Casimir bounds for spins 1/2 and 3/2 on a polyhedron of 6 triangles and 2 pentagons

Sites 1, 3, 4, 5, 6, 8 have spin s = 1/2; sites 2, 7 have spin s = 3/2. H = Σ J Sᵢ·Sⱼ over 14 bonds:
J = 4 on 2–7
J = 3 on 1–3, 6–8
J = 2 on 1–4, 3–4, 3–5, 4–5, 4–8, 5–6, 5–8
J = 1 on 1–2, 2–3, 6–7, 7–8
Bound E₀, the lowest of its 1024 energies, by splitting H into solvable pieces.

Bounds are rounded outwards (lower ones down, upper ones up). Gaps, the slack and its shares come from the printed numbers.

If H is a sum of pieces, E₀ is at least the sum of their lowest eigenvalues. S(A) sums the spins on the sites A, so S(A)² = Σ s(s+1) + 2Σ Sᵢ·Sⱼ. Two such spins of sizes a and b, coupled to c (written a ⊗ b → c), have S(A)·S(B) = [c(c+1) − a(a+1) − b(b+1)]/2. Images are under (1 6)(2 7)(3 8)(4 5).

Minimizing each bond, E₀ ≥ −4×(1/2)×(3/2 + 1) − 2×3×(1/2)×(1/2 + 1) − 7×2×(1/2)×(1/2 + 1) − 4×(3/2)×(3/2 + 1) = −35. That would need S₃·S(1,2,4,5) = −3×0.75 − 1.25 = −3.5, below its minimum −2.

A star is a site with some of its neighbours. A linear program shares the couplings among stars:
  S₁·S(2,3,4) ≥ −(1/2)×(5/2 + 1) = −1.75; likewise S₆·S(5,7,8)
  S₃·S(1,2,4) ≥ −(1/2)×(5/2 + 1) = −1.75; likewise S₈·S(5,6,7)
  S₃·S(1,4,5) ≥ −(1/2)×(3/2 + 1) = −1.25; likewise S₈·S(4,5,6)
  S₄·S(1,5,8) ≥ −(1/2)×(3/2 + 1) = −1.25; likewise S₅·S(3,4,6)
  4 S₂·S₇ ≥ −4×(3/2)×(3/2 + 1) = −15
Pairs in several pieces get their full J: 3×1 = 3 on 1–3; 2×1 = 2 on 1–4, 3–4, 3–5, 4–5 (and pairs equivalent by symmetry). So E₀ ≥ −2×1.75 − 2×1.75 − 2×1.25 − 2×1.25 − 15 = −27. No weights do better: ⟨Sᵢ·Sⱼ⟩ = −0.75 on 1–2, 1–3, 2–3, 4–5, 6–7, 6–8, 7–8; −0.25 on 1–4, 3–4, 3–5, 4–8, 5–6, 5–8; −3.75 on 2–7 obeys all such inequalities at this energy. But it makes S(1,3,4)² = 2.25 + 2×(−0.75 − 2×0.25) = −0.25, below its minimum 0.75.

Adding triangles:
  S₂·S(1,3,7) ≥ −(3/2)×(5/2 + 1) = −5.25; likewise S₇·S(2,6,8)
  S(1,3,4)² ≥ (1/2)×(3/2) = 0.75; likewise S(5,6,8)²
  S₃·S(1,5) ≥ −(1/2)×(1 + 1) = −1; likewise S₈·S(4,6)
  S₄·S(5,8) ≥ −(1/2)×(1 + 1) = −1; likewise S₅·S(3,4)
  2 S₂·S₇ ≥ −2×(3/2)×(3/2 + 1) = −7.5
Pairs in several pieces get their full J: 2 + 1 = 3 on 1–3; 2 + 2×1 = 4 on 2–7; 2×1 = 2 on 3–5, 4–5 (and pairs equivalent by symmetry). Subtract the squares' s(s+1) terms, 6×0.75 = 4.5. So E₀ ≥ −2×5.25 + 2×0.75 − 2×1 − 2×1 − 7.5 − 4.5 = −25. Bicliques such as S(1,3)·S(2,4) gain nothing.

S(A)², S(B)² and S(A)·S(B) commute, so mixed pieces are solvable too, bonded or not:
  (1/3) S(1,3)·S(2,4,5) + (7/12) S(1,3)² is least at 1 ⊗ 5/2 → 3/2: (1/3)×(−7/2) + (7/12)×2 = 0 [2 images]
  S₄·S(1,3,5,8) + (1/6) S(1,3,5,8)² is least at 1/2 ⊗ 1 → 1/2: (−1) + (1/6)×2 = −2/3 [2 images]
  (1/3) S(1,4)·S(3,8) + (1/3) S(1,4)² is least at 1 ⊗ 1 → 0: (1/3)×(−2) + (1/3)×2 = 0 [2 images]
  (2/3) S₂·S(1,3,7) + (1/5) S(1,3,7)² is least at 3/2 ⊗ 5/2 → 1: (2/3)×(−21/4) + (1/5)×(35/4) = −7/4 [2 images]
  −(2/5) S₂·S(6,8) + (3/10) S(6,8)² is least at 3/2 ⊗ 1 → 5/2: −(2/5)×(3/2) + (3/10)×2 = 0 [2 images]
  −(1/3) S₃·S(6,8) + (1/12) S(6,8)² is least at 1/2 ⊗ 1 → 3/2: −(1/3)×(1/2) + (1/12)×2 = 0 [2 images]
  −(2/3) S₁·S₅ ≥ −(2/3)×(1/2)×(1/2) = −1/6; likewise S₄·S₆
  −(1/3) S₁·S₈ ≥ −(1/3)×(1/2)×(1/2) = −1/12; likewise S₃·S₆
  (8/3) S₂·S₇ ≥ −(8/3)×(3/2)×(3/2 + 1) = −10
Pairs in several pieces get their full J: 2/3 + 1/3 = 1 on 1–2, 2–3; 7/6 + 3/5 + 2/5 + 2×1/3 + 1/6 = 3 on 1–3; 1 + 2/3 + 1/3 = 2 on 1–4; 2×1/3 − 2/3 = 0 on 1–5; 2/5 − 2/5 = 0 on 1–7, 2–8; 2×1/3 − 2×1/3 = 0 on 1–8, 3–8; 8/3 + 2×2/3 = 4 on 2–7; 1 + 3×1/3 = 2 on 3–4, 3–5; 2×1 = 2 on 4–5 (and pairs equivalent by symmetry). Subtract the squares' s(s+1) terms, (22/3)×(3/4) + (2/5)×(15/4) = 7. So E₀ ≥ −2×2/3 − 2×7/4 − 2×1/6 − 2×1/12 − 10 − 7 = −67/3.

Any state's mean energy bounds E₀ from above. A collinear state with 2, 4, 6 down frustrates 1–3, 3–5, 5–8, 7–8 and gives −9 − 4×0.75 − 5×0.5 + 2×0.5 + 2×0.75 = −12. In a coupled state Sᵢ acts as gᵢS(A) (projection theorem), with g = 1 at first. Joining A to B adds the energy K times the product S(A)·S(B), where K = Σ J gᵢgⱼ over the bonds between them:
  Align S(1,5) to 1: g = 1/2.
  Align S(4,6) to 1: g = 1/2.
  S(4,6) with S₈, 1 ⊗ 1/2 → 1/2: product (0.75 − 2 − 0.75)/2 = −1, K = 2×(1/2) + 3×(1/2) = 2.5, energy −2.5; g scales by (2 − 1)/0.75 = 4/3 and −1/3.
  S(1,5) with S₃, 1 ⊗ 1/2 → 1/2: product (0.75 − 2 − 0.75)/2 = −1, K = 3×(1/2) + 2×(1/2) = 2.5, energy −2.5; g scales by (2 − 1)/0.75 = 4/3 and −1/3.
  S₂ with S₇, 3/2 ⊗ 3/2 → 0: product (0 − 3.75 − 3.75)/2 = −3.75, K = 4, energy −15.
  S(1,3,5) with S(4,6,8), 1/2 ⊗ 1/2 → 0: product (0 − 0.75 − 0.75)/2 = −0.75, K = 3×2×(2/3)×(2/3) + 2×2×(−1/3)×(2/3) = 16/9, energy −4/3.
So E₀ ≤ −2×2.5 − 15 − 4/3 = −64/3, with S = 0.

method | certified E₀ | relative gap to −21.711
14 bonds | ≥ −35.000 | 61%
+ 60 stars | ≥ −27.000 | 24%
+ 6 triangles | ≥ −25.000 | 15%
+ 5 bicliques | ≥ −25.000 | 15%
17 pieces as above | ≥ −22.334 | 2.9%
best mixed pieces found (0.1 s) | ≥ −22.286 | 2.6%
SDP, ⟨O†O⟩ ≥ 0 for O linear in the spins (16 moments, <0.1 s) | ≥ −25.500 | 17%
SDP, O quadratic (152 moments, 0.1 s) | ≥ −21.734 | 0.11%
collinear | ≤ −12.000 | 45%
coupled | ≤ −21.333 | 1.7%
diagonalization (blocks ≤ 55, <0.1 s) | −21.712 to −21.711 | 0

Uncertified ⟨Sᵢ·Sⱼ⟩, averaged over images, in the ground state (coupled state in brackets): −0.08 (0.00) on 1–2, −0.61 (−0.50) on 1–3, −0.30 (−0.33) on 1–4, −0.03 (0.00) on 2–3, −3.74 (−3.75) on 2–7, 0.18 (0.17) on 3–4, −0.36 (−0.50) on 3–5, −0.48 (−0.33) on 4–5. The last split's slack, −21.711 + 22.334 = 0.623, divides among its pieces by how far their means in that state (from unrounded correlations) exceed their minima:
piece | mean | minimum | share with images
(1/3) S(1,4)·S(3,8) + (1/3) S(1,4)² | 0.062 | 0 | 20%
−(1/3) S₁·S₈ | −0.028 | −1/12 | 18%
−0.4 S₂·S(6,8) + 0.3 S(6,8)² | 0.047 | 0 | 15%
(1/3) S(1,3)·S(2,4,5) + (7/12) S(1,3)² | 0.043 | 0 | 14%
(2/3) S₂·S(1,3,7) + 0.2 S(1,3,7)² | −1.715 | −1.75 | 11%
S₄·S(1,3,5,8) + (1/6) S(1,3,5,8)² | −0.644 | −2/3 | 7%
(8/3) S₂·S₇ | −9.961 | −10 | 6%
−(2/3) S₁·S₅ | −0.150 | −1/6 | 5%
−(1/3) S₃·S(6,8) + (1/12) S(6,8)² | 0.0098 | 0 | 3%
Rounding makes the shares total 99%.

Diagonalization finds S = 0 for the ground state. It puts other total spins, led by 1, above −19.846, so at least 1.865 higher.